Closed-walk bounds for the Kitaev model on a bond-depleted honeycomb lattice, K = (2, 3, 1, 2)

Spins 1/2, with their three Pauli matrices Γ, sit on an infinite honeycomb lattice with 1/12 of its bonds removed. Its 2D cell has eight sites (A1 to A4, B1, B2, C1, C2), and B2(0,−1) is B2 shifted by (0,−1) cells. Each cell's eleven bonds form four symmetry classes:
class 1, K₁ = 2: A1–C1, A2–C2, A3–C2, A4–C1 (making three-site paths)
class 2, K₂ = 3: A1–B1, A2–B2, A3–B2(0,−1), A4–B1(0,−1) (making three-site paths)
class 3, K₃ = 1: A1–A2, A3–A4 (making dimers)
class 4, K₄ = 2: B1–B2(1,0) (making dimers)
A site uses a different Γ for each of its bonds in H = Σ K ΓᵢΓⱼ. Bound the ground-state energy per site, e, without assuming a flux sector.

Bounds are rounded outwards (lower ones down, upper ones up), and any percentage after “over” down. Gaps come from the printed bounds.

Kitaev's mapping turns H into free Majorana fermions with conserved bond signs uᵢⱼ = −uⱼᵢ = ±1. For the best signs, e = −⟨|ε|⟩/2, averaged over the eigenvalues ε of Mᵢⱼ = iKuᵢⱼ. Row sums show |ε| ≤ 8. The moments μₙ = ⟨εⁿ⟩ count closed walks, and odd loops cancel against their reverses. Let w₁, w₂, w₃, w₄ be the mean product of iu around these loops, from −1 (π flux) to 1:
w₁: A1–A2–B2–A3(0,1)–A4(0,1)–B1, one hexagon a cell
w₂: A1–A2–C2–A3–A4–C1, one hexagon a cell
w₃: A1–B1–B2(1,0)–A2(1,0)–C2(1,0)–A3(1,0)–B2(1,−1)–B1(0,−1)–A4–C1, one decagon a cell
w₄: A1–B1–A4(0,1)–A3(0,1)–B2–A2–C2–A3–A4–C1, two decagons a cell
With ΣK² = 14 at A1, 22 at B1 and 8 at C1,
  μ₂ = 29/2
  μ₄ = 737/2
  μ₆ = 10975 + (243/2)w₁ + 24w₂
  μ₈ = 700265/2 + 10044w₁ + 1728w₂
  μ₁₀ = 11581717 + (1151415/2)w₁ + 93960w₂ + 12960w₃ + 6480w₄

Cauchy–Schwarz gives e ≥ −√μ₂/2 ≥ −1.9040. An even polynomial that touches t = |ε| from above at 5/2 and 11/2 uses more:
  940775 + 242124t² − 5552t⁴ + 64t⁶ − 901120t = (2t − 5)²(2t − 11)²(311 + 64t + 4t²) ≥ 0.
Averaging gives 901120⟨|ε|⟩ ≤ 3108061 + 7776w₁ + 1536w₂, which is at most 3117373, at w₁ = 1 and w₂ = 1. So e ≥ −3117373/1802240 > −1.7298.

For a trial sector, take u = 1 along each bond as listed, but −1 on A4–C1 and A2–B2, repeated in every cell. Then w₁ = 1, w₂ = 1, w₃ = 1 and w₄ = 1, and this sector has μ₄ = 737/2 and μ₆ = 22241/2. Hölder's inequality gives e ≤ −√(μ₂³/μ₄)/2 ≤ −1.4381, and polynomials under |ε| of degree 8, 12, 16, 20 and 60 give −1.5897, −1.6319, −1.6517, −1.6609 and −1.6770. An uncertified band sum is −1.6781.

Any even polynomial above |ε| on [0, 8] bounds e from below once every loop is given its worst flux. A linear program picks one of each degree, and Sturm's theorem checks it. The last two columns describe the uncertified optimum, and like the gap they use the loop relations.
degree | loop types | e ≥ | with loop relations | relative gap to −1.6770 | touches at t | w₁, w₂, w₃, w₄
2 | 0 | −1.9040 | −1.9040 | 14% | 3.8 | –
4 | 0 | −1.8217 | −1.8217 | 8.6% | 3.4, 8.0 | –
6 | 2 | −1.7279 | −1.7279 | 3.0% | 2.3, 5.6 | 1, 1
8 | 2 | −1.7186 | −1.7186 | 2.5% | 2.1, 5.4, 8.0 | 1, 1
10 | 4 | −1.6981 | −1.6981 | 1.3% | 1.7, 4.2, 6.0 | 1, 1, 1, 1
12 | 5 | −1.6953 | −1.6952 | 1.1% | 1.6, 4.0, 5.9, 8.0 | 1, 1, 1, 1
14 | 11 | −1.6888 | −1.6886 | 0.69% | 1.3, 3.4, 5.2, 6.1 | 1, 1, 1, 1
16 | 17 | −1.6878 | −1.6875 | 0.63% | 1.3, 3.3, 5.0, 6.1, 8.0 | 1, 1, 1, 1
18 | 36 | −1.6849 | −1.6841 | 0.42% | 1.1, 2.8, 4.3, 5.6, 6.2 | 1, 1, 1, 1
20 | 58 | −1.6845 | −1.6835 | 0.39% | 1.1, 2.7, 4.2, 5.5, 6.2, 8.0 | 1, 1, 1, 1
The 1978 loop relations at degree 20 are among the linear inequalities that follow when two loops' signs fix that of a third.

The best lower bound is the table's entry for degree 20 with loop relations, from a separate polynomial that isn't printed. So −1.6835 ≤ e ≤ −1.6770. At degree 20 with the loop relations, w₁ ≤ 0.03 would force e ≥ −1.6768, so over 51% of those hexagons have zero flux; and w₂ ≤ −0.19 would force e ≥ −1.6769, so over 40% of those hexagons have zero flux. The 0.0065 between the bounds is too wide for this energy argument to fix the sign of w₂ or w₃. Only w₁, w₂ and w₃ were tested in this way.